Ising model on the simple cubic lattice, with J₁, J₂ and Y

The infinite simple cubic lattice consists of the integer points (x, y, z), with metric R² = x² + y² + z². Each site has a spin σ = ±1, and H = Σ J σᵢσⱼ + Σ Y σᵢσⱼσₖσₗ, counting each pair once, with couplings labelled by symmetry class. Y acts on every image of the square (0,0,0), (1,0,0), (0,1,0), (1,1,0) (3 per site).

class | R² | example | pairs per site
1 | 1 | (0,0,0) to (1,0,0) | 3
2 | 2 | (0,0,0) to (1,1,0) | 6

Bound the ground-state energy per site, E₀, for (J₁, J₂, Y) = (3, 2, 1), (5, 1, 2), (3, 1, −1) and (−3, 1, −2).

With spatial averages C = ⟨σᵢσⱼ⟩ and U = ⟨σᵢσⱼσₖσₗ⟩, the energy per site is E = 3J₁C₁ + 6J₂C₂ + 3YU. An inequality that holds in every state of a small cluster can be averaged over all the cluster's symmetry images. That makes it a linear constraint on these moments in any configuration, periodic or not. Below, a, b, c, … are the values on a cluster's sites, in order, and brackets give the classes of their pairs. Each step adds a constraint that the last optimum violates, and minimizes E again. The steps were picked from a wider search, with the final certificate known.

For (3, 2, 1), E = 9C₁ + 12C₂ + 3U. Term by term, E ≥ −24 at the moments (C₁, C₂, U) = (−1, −1, −1).
On the right triangle a (0,0,0), b (1,0,0), c (0,1,0) [ab, ac in class 1; bc in 2], ⟨(a+b+c)²⟩ = 3 + 4C₁ + 2C₂ ≥ 1, as the sum is odd, so L₁ = 1 + 2C₁ + C₂ ≥ 0. It was −2 at the last optimum; now linear programming gives E ≥ −15 at (0, −1, −1).
On the equilateral triangle a (1,0,0), b (0,1,0), c (0,0,1) [all pairs in class 2], (a+b+c)² ≥ 1 gives L₂ = 1 + 3C₂ ≥ 0. It was −2; now E ≥ −10 at (−1/3, −1/3, −1).
On the square a (0,0,0), b (1,0,0), c (0,1,0), d (1,1,0) [ab, ac, bd, cd in 1; ad, bc in 2; abcd in U], ⟨(1−a)(1−b)(1−c)(1−d) + (1+a)(1+b)(1+c)(1+d)⟩ = 2 + 8C₁ + 4C₂ + 2U, so L₃ = 1 + 4C₁ + 2C₂ + U ≥ 0. It was −2; now E ≥ −11/2 at (1/6, −1/3, −1).
On the sites of L₃, ⟨(1−a)(1+b)(1+c)(1−d) + (1+a)(1−b)(1−c)(1+d)⟩ = 2 − 8C₁ + 4C₂ + 2U, so L₄ = 1 − 4C₁ + 2C₂ + U ≥ 0. It was −4/3; now E ≥ −5 at (0, −1/3, −1/3).
The certificate is E + 5 = 2L₂ + (21/8)L₃ + (3/8)L₄, in which no term is negative. From above, a search of periodic cells suggests σ = −1 only at (0,0,0), (1,0,0), (0,1,0), (0,1,1), with periods (2,0,0), (0,2,0), (0,0,2) (8-site cell). Per cell 12 of 24 and 32 of 48 pairs are antiparallel, which matches the optimum, so E₀ = −5.
Relative to the ordering energy (a uniformly random configuration’s energy minus this one’s), 5, the gap went 380%, 200%, 100%, 10%, 0, and dropping one constraint reopens it to 80% (L₂), 100% (L₃) or 10% (L₄). For general couplings the multipliers are 2J₂ − 2Y on L₂, (3J₁ + 12Y)/8 on L₃ and (12Y − 3J₁)/8 on L₄. Varying Y alone, the proof holds for 3/4 ≤ Y ≤ 2. Below 3/4 the structure is beaten by σ = −1 only where y + z ≡ 0 mod 2 (2-site cell), with moments (−1/3, −1/3, 1). Above 2 it is beaten by σ = −1 only at (0,0,0), with periods (1,1,1), (1,−1,1), (−1,1,1) (4-site cell), with moments (0, 0, −1).

For (5, 1, 2), E = 15C₁ + 6C₂ + 6U. With L₁ to L₄, E ≥ −15/2 at (−1/2, 1, −1).
On the square a (0,0,0), b (1,0,0), c (0,1,0), d (1,1,0), add these lines, whose means follow the arrows:
  −(ad + bc) → −2C₂
  abcd → U
Over 2⁴ states the least sum is −1, so L₅ = 1 − 2C₂ + U ≥ 0. It was −2; now E ≥ −6 at (0, 0, −1).
The certificate is E + 6 = (15/4)L₃ + (3/4)L₅ + (3/2)(1 + U). Take σ = −1 only at (0,0,0), with periods (1,1,1), (1,−1,1), (−1,1,1) (4-site cell). Per cell 6 of 12 and 12 of 24 pairs are antiparallel, which matches the optimum, so E₀ = −6.
Relative to the ordering energy, 6, the gap went 25%, 0, and dropping one constraint reopens it to 125% (L₃) or 25% (L₅). The simpler choice of σ = −1 only where x + y + z ≡ 0 mod 2 (2-site cell, rock-salt order) has moments (−1, 1, 1), so the certificate's nonzero term is 1 + U = 2, and it lies (3/2)·2 = 3 above the lower bound.

For (3, 1, −1), E = 9C₁ + 6C₂ − 3U. With L₁ to L₅, E ≥ −8 at (−1/3, −1/3, 1).
The certificate is E + 8 = (9/2)L₁ + (1/2)L₂ + 3(1 − U). Take σ = −1 only where y + z ≡ 0 mod 2 (2-site cell). Per cell 4 of 6 and 8 of 12 pairs are antiparallel, which matches the optimum, so E₀ = −8.
Relative to the ordering energy, 8, dropping one constraint reopens the gap to 13% (L₂). Dropping just L₁ costs nothing. As C₁ = −1/3 + (1/2)L₁ − (1/6)L₂, any configuration within ε of E₀ has −1/3 − (1/3)ε ≤ C₁ ≤ −1/3 + (1/9)ε.

For (−3, 1, −2), E = −9C₁ + 6C₂ − 6U. With L₁ to L₅, E ≥ −11 at (1/3, −1/3, 1).
The certificate is E + 11 = (1/2)L₂ + (9/4)L₄ + (33/4)(1 − U). Take σ = −1 only where z ≡ 0 mod 2 (2-site cell). Per cell 2 of 6 and 8 of 12 pairs are antiparallel, which matches the optimum, so E₀ = −11.
Relative to the ordering energy, 11, dropping one constraint reopens the gap to 9.1% (L₂) or 55% (L₄). For general couplings the multipliers are (J₁ + 4J₂)/2 on L₂, −3J₁/4 on L₄ and (−3J₁ − 12Y)/4 on (1 − U). Varying J₂ alone, the proof holds for J₂ ≥ 3/4. Below 3/4 the structure is beaten by σ = +1 everywhere, with moments (1, 1, 1).

The searches whose results were kept took 1 s.